Positive kernels for the spin-1 chain with Heisenberg couplings 1/r², short-range Ising bonds and single-ion anisotropy

Each site n ∈ ℤ has a spin Sₙ of length 1 (ħ = 1), and

H = Σₙ Σᵣ J(r) Sₙ·Sₙ₊ᵣ + Σₙ [−0.5 [SᶻₙSᶻₙ₊₁ + (Sᶻₙ)²]],

with J(r) = 1/r² for every r ≥ 1. Bound the ground-state energy per site, e, with no cut-off on the range.

Bounds are rounded outwards (lower ones down, upper ones up), and each term of a lower bound, such as the self-energy, is rounded down. Gaps and percentages come from the printed numbers.

For a block of ℓ adjacent spins with total spin T, let Q(ℓ) = T² ≥ 0. Summed over positions, it holds each pair at distance r < ℓ with weight 2(ℓ − r), and each Sₙ² with weight ℓ. Since J = 1, 1/4, 1/9, 1/16, 1/25, 1/36, … is convex, the numbers a(ℓ) = [J(ℓ − 1) − 2J(ℓ) + J(ℓ + 1)]/2 are positive: a(4) = 47/3600, a(5) = 37/7200, a(6) ≈ 0.00243, a(7) ≈ 0.00129, …. Per site, the sum of a(ℓ)Q(ℓ) over ℓ ≥ 4 is ½G(0) Sₙ² + Σᵣ G(r) Sₙ·Sₙ₊ᵣ, where G equals J for r ≥ 3 and continues inwards along a straight line, G(2) = 23/144, G(1) = 5/24 and G(0) = 37/144. G is called a positive kernel because this operator is nonnegative.

Taking that operator out of H leaves J − G = 19/24 at r = 1 and 13/144 at r = 2, the short-range terms, and the self-energy −(37/288) Sₙ² = −37/144. Apart from that constant, this is the sum of the translates of

K = (19/48) (S₁·S₂ + S₂·S₃) + (13/144) S₁·S₃ − (1/4) (Sᶻ₁Sᶻ₂ + Sᶻ₂Sᶻ₃) − (1/6) [(Sᶻ₁)² + (Sᶻ₂)² + (Sᶻ₃)²],

and so at least K's lowest level per site. The sectors of K begin at −1.20441 for total Sᶻ = 0 (7 states), −1.196 for ±1 (6), −0.735 for ±2 (3) and −17/144 ≈ −0.118 for ±3 (1). So e ≥ −1.2045 − 0.257 = −1.4615.

A matrix-product state of bond dimension 24, with blocks of over 49 spins bounded piecewise by Cauchy–Schwarz, gives e ≤ −1.374. It has ⟨Q(4)⟩ = 1.49, ⟨Q(5)⟩ = 1.80, ⟨Q(6)⟩ = 1.62, ⟨Q(7)⟩ = 1.81 and ⟨Q(12)⟩ = 1.85. Its Σ a(ℓ)⟨Q(ℓ)⟩ over 4 ≤ ℓ ≤ 49 is 0.039, which is 45% of the gap from −1.374 down to −1.4615.

Using only blocks with ℓ ≥ 6 gives G(0), …, G(4) ≈ 0.10111, 0.0889, 0.0767, 0.0644, 0.0522, so J − G ≈ 0.9111, 0.1733, 0.0467, 0.0103. Sharing each remaining term unevenly among its copies on five spins gives

K = 0.14 S₁·S₂ + 0.32 S₂·S₃ + 0.3111 S₃·S₄ + 0.14 S₄·S₅ + 0.04 S₁·S₃ + 0.0933 S₂·S₄ + 0.04 S₃·S₅ + 0.02 S₁·S₄ + 0.0267 S₂·S₅ + 0.0103 S₁·S₅ − 0.06 Sᶻ₁Sᶻ₂ − 0.18 Sᶻ₂Sᶻ₃ − 0.18 Sᶻ₃Sᶻ₄ − 0.08 Sᶻ₄Sᶻ₅ − 0.06 (Sᶻ₁)² − 0.1 (Sᶻ₂)² − 0.16 (Sᶻ₃)² − 0.1 (Sᶻ₄)² − 0.08 (Sᶻ₅)².

The lowest sectors of K begin at −1.3043 for total Sᶻ = 0, −1.302 for ±1, −1.174 for ±2 and −0.968 for ±3. So e ≥ −1.3043 − 0.1012 (self-energy) − 0.0003 (rounding of the couplings) = −1.4058.

Below, couplings that fit in a cluster are bounded by minimizing over density matrices with equal left and right marginals. The longer ones are each set to their least value, −2 J(r), or absorbed in a kernel that equals J at those distances. It is the straight line, or an optimized one that may hold any squares of weighted sums of 25 adjacent spins. A gap is the distance to −1.374 as a fraction of that bound's depth below the infinite-temperature energy of −1/3.

spins | ΣJ beyond the cluster | bond by bond | gap | straight line | gap | optimized | gap | its time
3 | 0.39 | −2.207 | 80% | −1.459 | 8.2% | −1.441 | 6.4% | 0.1 s
4 | 0.28 | −2.080 | 68% | −1.452 | 7.5% | −1.436 | 6.0% | 0.2 s
5 | 0.22 | −1.838 | 45% | −1.403 | 2.8% | −1.398 | 2.3% | 0.5 s

Altogether −1.398 ≤ e ≤ −1.374. The lower bound comes from the table's optimized entry for five spins, by a separate certificate that is not printed. On five spins the optimized kernel leaves a gap of 0.024, 19 times smaller than the 0.464 from bounding far bonds one by one. The kernels there, and the uncertified means of Sₙ·Sₙ₊ᵣ, are:

r | J | straight-line G | optimized G | mean with the optimized G | in the trial state
0 | – | 0.101 | 0.093 | – | –
1 | 1.0 | 0.089 | 0.087 | −1.417 | −1.386
2 | 0.25 | 0.077 | 0.077 | 0.825 | 0.688
3 | 0.11 | 0.064 | 0.066 | −0.760 | −0.473
4 | 0.063 | 0.052 | 0.053 | 0.770 | 0.326